Sharing out the kinetic energy in H₉⁸⁺ as a centred heptagonal pyramid

Nucleus 1 (charge 1) is at (0,0,0); nuclei 2–8 (charge 1) are at height z = 0, 1.5 from the z axis, at azimuths 0°, 360/7°, …, 2160/7°; nucleus 9 (charge 1) is at (0,0,1.5). They are held fixed. An electron in ℝ³, at distances r₁, …, r₉ from them, has H = −½Δ − 1/r₁ − … − 1/r₉ in atomic units. How well do fragments of fewer than 9 nuclei bound its ground energy E from below?

Bounds are rounded outwards (lower ones down, upper ones up). Gaps, and the percentages of them closed, come from the printed bounds.

The point group C₇v makes the sites within {2–8} equivalent. The distances are
site | to 1 | to 2–8 | to 9
1 | – | 1.5 (×7) | 1.5
2 | 1.5 | 1.30 (×2), 2.35 (×2), 2.92 (×2) | 2.12
9 | 1.5 | 2.12 (×7) | –

If H is an average of Hamiltonians with charges on fewer sites, E is at least the average of their ground energies, since H's ground state is a trial state for each of these fragments. If each fragment's weight is shared among its images under C₇v, it's enough to match the total charges 1 on {1}, 7 on {2–8} and 1 on {9}. Single atoms do best with charge 9 each and the weights 1/9, 7/9 and 1/9, which gives E ≥ −40.5. For more sites, a search with linear programs picks weights, and charges in steps of 0.5. Beyond pairs it skips some sets of sites, favouring the most spread out. Pairs are certified in spheroidal coordinates, larger fragments by Birman–Schwinger.

With nearest-neighbour pairs:
−½Δ − 4.5/r₁ − 4.5/r₉ (sites 1.5 apart) ≥ −13.27, weight 2/9
−½Δ − 4.5/r₂ − 4.5/r₃ (sites 1.30 apart) ≥ −13.86, weight 7/9
The charges add up: (2/9)(4.5) = 1 on {1}; (7/9)(9) = 7 on {2–8}; (2/9)(4.5) = 1 on {9}. So E ≥ −(2/9)(13.27) − (7/9)(13.86) ≥ −13.73.

With all pairs:
−½Δ − 4.5/r₁ − 4.5/r₉ (sites 1.5 apart) ≥ −13.27, weight 2/9
−½Δ − 4.5/r₂ − 4.5/r₅ (sites 2.92 apart) ≥ −11.67, weight 7/9
The charges add up: (2/9)(4.5) = 1 on {1}; (7/9)(9) = 7 on {2–8}; (2/9)(4.5) = 1 on {9}. So E ≥ −(2/9)(13.27) − (7/9)(11.67) ≥ −12.03.

With triples:
−½Δ − 3/r₁ − 3/r₂ − 3/r₉ (sites 1.5, 1.5, 2.12 apart) ≥ −8.78, weight 1/3
−½Δ − 3/r₂ − 3/r₄ − 3/r₆ (sites 2.35, 2.92, 2.35 apart) ≥ −7.14, weight 2/3
The charges add up: (1/3)(3) = 1 on {1}; (1/3)(3) + (2/3)(9) = 7 on {2–8}; (1/3)(3) = 1 on {9}. So E ≥ −(1/3)(8.78) − (2/3)(7.14) ≥ −7.69.

With quadruples:
−½Δ − 2/r₁ − 2.5/r₂ − 2.5/r₄ − 2.5/r₆ (sites 1.5, 1.5, 1.5, 2.35, 2.92, 2.35 apart) ≥ −7.28, weight 1/2
−½Δ − 2/r₂ − 2/r₃ − 2.5/r₅ − 2.5/r₇ (sites 1.30, 2.92, 2.35, 2.35, 2.92, 2.35 apart) ≥ −5.99, weight 1/36
−½Δ − 2/r₂ − 2/r₄ − 2/r₆ − 2/r₉ (sites 2.35, 2.92, 2.12, 2.35, 2.12, 2.12 apart) ≥ −5.13, weight 13/36
−½Δ − 2.5/r₂ − 2.5/r₄ − 2.5/r₆ − 2.5/r₉ ≥ −6.90, weight 1/9
The charges add up: (1/2)(2) = 1 on {1}; (1/2)(7.5) + (1/36)(9) + (13/36)(6) + (1/9)(7.5) = 7 on {2–8}; (13/36)(2) + (1/9)(2.5) = 1 on {9}. So E ≥ −(1/2)(7.28) − (1/36)(5.99) − (13/36)(5.13) − (1/9)(6.90) ≥ −6.43.

All 9 nuclei together, with 16 Sturmian shells each, give −5.7058 ≤ E ≤ −5.7037 in 3.8 s. Gaps are measured from −5.7037.
fragments | site sets tried | lower | gap/(−E) | previous gap closed | added time
atoms | 3 | −40.5 | 610% | – | –
nearest-neighbour pairs | 3 | −13.73 | 141% | 77% | 0.2 s
all pairs | 6 | −12.03 | 111% | 21% | 0.3 s
triples | 8 | −7.69 | 35% | 69% | 13 s
quadruples | 7 | −6.43 | 13% | 63% | 39 s

By weight, the chosen pairs are 2.60 apart, against 2.02 over all 36 pairs. Searching again without one pair and its equivalents takes −12.03 to −12.33 for {2,5} and −12.16 for {1,9}. The pair bound lets each fragment choose its own state, with these uncertified moments:
state | ⟨−½Δ⟩ | ⟨1/r⟩ at 1 | ⟨1/r⟩ at 2–8 | ⟨1/r⟩ at 9
{1,9}, charges 4.5, 4.5 | 9.55 | 2.53 | – | 2.53
{2,5}, charges 4.5, 4.5 | 10.1 | – | 2.42 | –
all 9 | 1.0 | 1.31 | 0.676 | 0.678
On average they pay 9.98 of kinetic energy for 22.0 of attraction, where the real state pays 1.0 for 6.7.

The nuclei repel by at least 19.38, so the −13.73 from nearest-neighbour pairs, unlike the atoms' bound, puts this geometry above −0.5, the energy of hydrogen and 8 distant bare nuclei.